O(8) quantum rotors on the star lattice

Each site of the infinite star lattice (the 3.12.12 tiling, whose triangles are joined by link bonds) has a unit vector n with 8 components, whose squared angular momentum L² has levels l(l + 6). A site has 2 triangle bonds and 1 link bond.
H = ½ Σ L_i² − 5 Σ_triangle n_i·n_j − (5/2) Σ_link n_i·n_j.
Bound the ground-state energy per site, e.

Bounds are rounded outwards (lower ones down, upper ones up). Gaps come from the printed bounds.

Write the coupling as −(25/4)n·γn, where the matrix γ has 0.4 on triangle bonds and 0.2 on link bonds. Then −1 ≤ γ ≤ 1, and dropping L² gives e ≥ −25/4. Next give each bond the share |γ_ij| of its ends' kinetic energy. Its ground state is rotation invariant, and there it is |γ_ij| times the pendulum L² − (25/2) cos θ, with cos θ = n_i·n_j, which is tridiagonal on the zonal harmonics C_l, since cos θ C_l = ((l + 6)C_(l+1) + l C_(l−1))/(2l + 6). Its off-diagonal entries are negative, so putting any positive numbers in place of the C_l bounds it by the least ratio of a row's value to its C_l. Successive ratios C_l/C_(l−1) = 0.198, 0.144, 0.11, 0.107, 1, 1, … give at least −2.476. The shares add up to ½ per site, so e ≥ −1.238.

Completing a square gives L_i² ≥ div F_i − F_i² for any tangent field F_i. For a matrix B = b(γ), let F_i be the part of (Bn)_i tangent to the sphere, and s = n_i·(Bn)_i. Then L_i² ≥ 7(B_ii − s) + s² − (Bn)_i², and s² − 7s ≥ −49/4. What is left of H is a quadratic form in unit vectors, which its extreme eigenvalue bounds, so
e ≥ (7/2) tr b − 49/8 − ½ max(b² + (25/2)γ),
with the trace taken per site and the maximum over −1 ≤ γ ≤ 1. Closed walks, with steps u = 0.4 and v = 0.2, give tr γ² = 2u² + v² = 0.36, tr γ³ = 2u³ = 0.128, tr γ⁴ = 6u⁴ + 8u²v² + v⁴ = 0.2064, tr γ⁵ = 10u⁵ + 10u³v² = 0.128 and tr γ⁶ = 22u⁶ + 48u⁴v² + 18u²v⁴ + v⁶ = 0.143936, while tr γ = 0.
b = 4.08 − 1.53γ has tr b = 4.08 and b² + (25/2)γ = 16.6464 + 0.0152γ + 2.3409γ² ≤ 19.003, so e ≥ −1.347.
b = 4.08 − 1.63γ − 0.37γ² has tr b = 3.9468 and b² + (25/2)γ = 16.6464 − 0.8008γ − 0.3623γ² + 1.2062γ³ + 0.1369γ⁴ ≤ 16.836, so e ≥ −0.730.
b = 4.08 − 1.55γ − 0.36γ² − 0.13γ³ has tr b = 3.93376 and b² + (25/2)γ = 16.6464 − 0.148γ − 0.5351γ² + 0.0552γ³ + 0.5326γ⁴ + 0.0936γ⁵ + 0.0169γ⁶ ≤ 16.662, so e ≥ −0.688.
The spherical model's b = √(16.15 − (25/2)γ) has tr b ≥ 3.874286 by Gauss quadrature, so e ≥ −0.640.

From above, independent rotors with |ψ|² = exp(κ cos θ) have ⟨cos θ⟩ = m(κ) = I₄(κ)/I₃(κ) and energy (7/8)κm − (25/4)m². No κ that was tried goes below 0. Let h = (25/2)γn. The Jastrow state |ψ|² = exp(½β Σ n·h) has, by parts, the energy ((7/8)β − ½)⟨n·h⟩. Take β = 0.25. Given the neighbours, n·h has the mean |h|m(β|h|). As m(x)/x falls, |h| ≤ 25/2, and ⟨h²⟩ ≥ 225/4 by Griffiths' inequality, ⟨n·h⟩ ≥ (9/2)m(3.125) ≥ 1.5788, and e ≤ −0.444. Let |ψ|² be the distribution of the directions of Gaussian vectors, each component with covariance R = (25/2 + 5.6 − (25/2)γ)^(−1/2). Their correlation ρ ≥ 0.1926 and 0.08584 across bonds gives ⟨n_i·n_j⟩ = (1225π/4096)ρ ₂F₁(½, ½; 5; ρ²) ≥ 0.1812 and 0.08068. The kinetic energy is ⅛ of the Fisher information under rotations, which forgetting the lengths can't raise. So it is at most 7(R_ii (R⁻¹)_ii − 1) ≤ 0.5147, and e ≤ 0.5147 − 5 × 0.1812 − 5/4 × 0.08068 ≤ −0.492.

The table collects the lower bounds, by the degree of b. Gaps to −0.492 are relative to the best trial state's |e|, 0.492.
method | e ≥ | gap | seconds
single bonds | −1.238 | 152% | –
degree 1 | −1.347 | 174% | 0.005
degree 2 | −0.730 | 48% | 0.008
degree 3 | −0.688 | 40% | 0.01
degree 5 | −0.644 | 31% | 0.02
degree 8 | −0.641 | 30% | 0.04
square root | −0.640 | 30% | 0.1
So −0.640 ≤ e ≤ −0.492. Second-order perturbation theory gives −(25 + 1/2 × 25/4)/56 ≈ −0.502, which isn't excluded. Spin waves give −25/4 + 7/2 × 3.260 ≈ 5.16, above a trial state.

With N components, the coupling scaled as N(N − 1), and the better lower bound's gap relative to the size of the upper bound:
N | factor | e ≥ (bonds) | e ≥ (square root) | e ≤ | state | gap
2 | 1/28 | −0.0463 | −0.0393 | −0.0164 | Jastrow | 140%
3 | 3/28 | −0.137 | −0.090 | −0.048 | Jastrow | 88%
5 | 5/14 | −0.447 | −0.251 | −0.163 | Gaussian | 54%
9 | 9/7 | −1.593 | −0.810 | −0.642 | Gaussian | 26%
16 | 30/7 | −5.27 | −2.56 | −2.24 | Gaussian | 14%
32 | 124/7 | −21.60 | −10.22 | −9.58 | Gaussian | 6.7%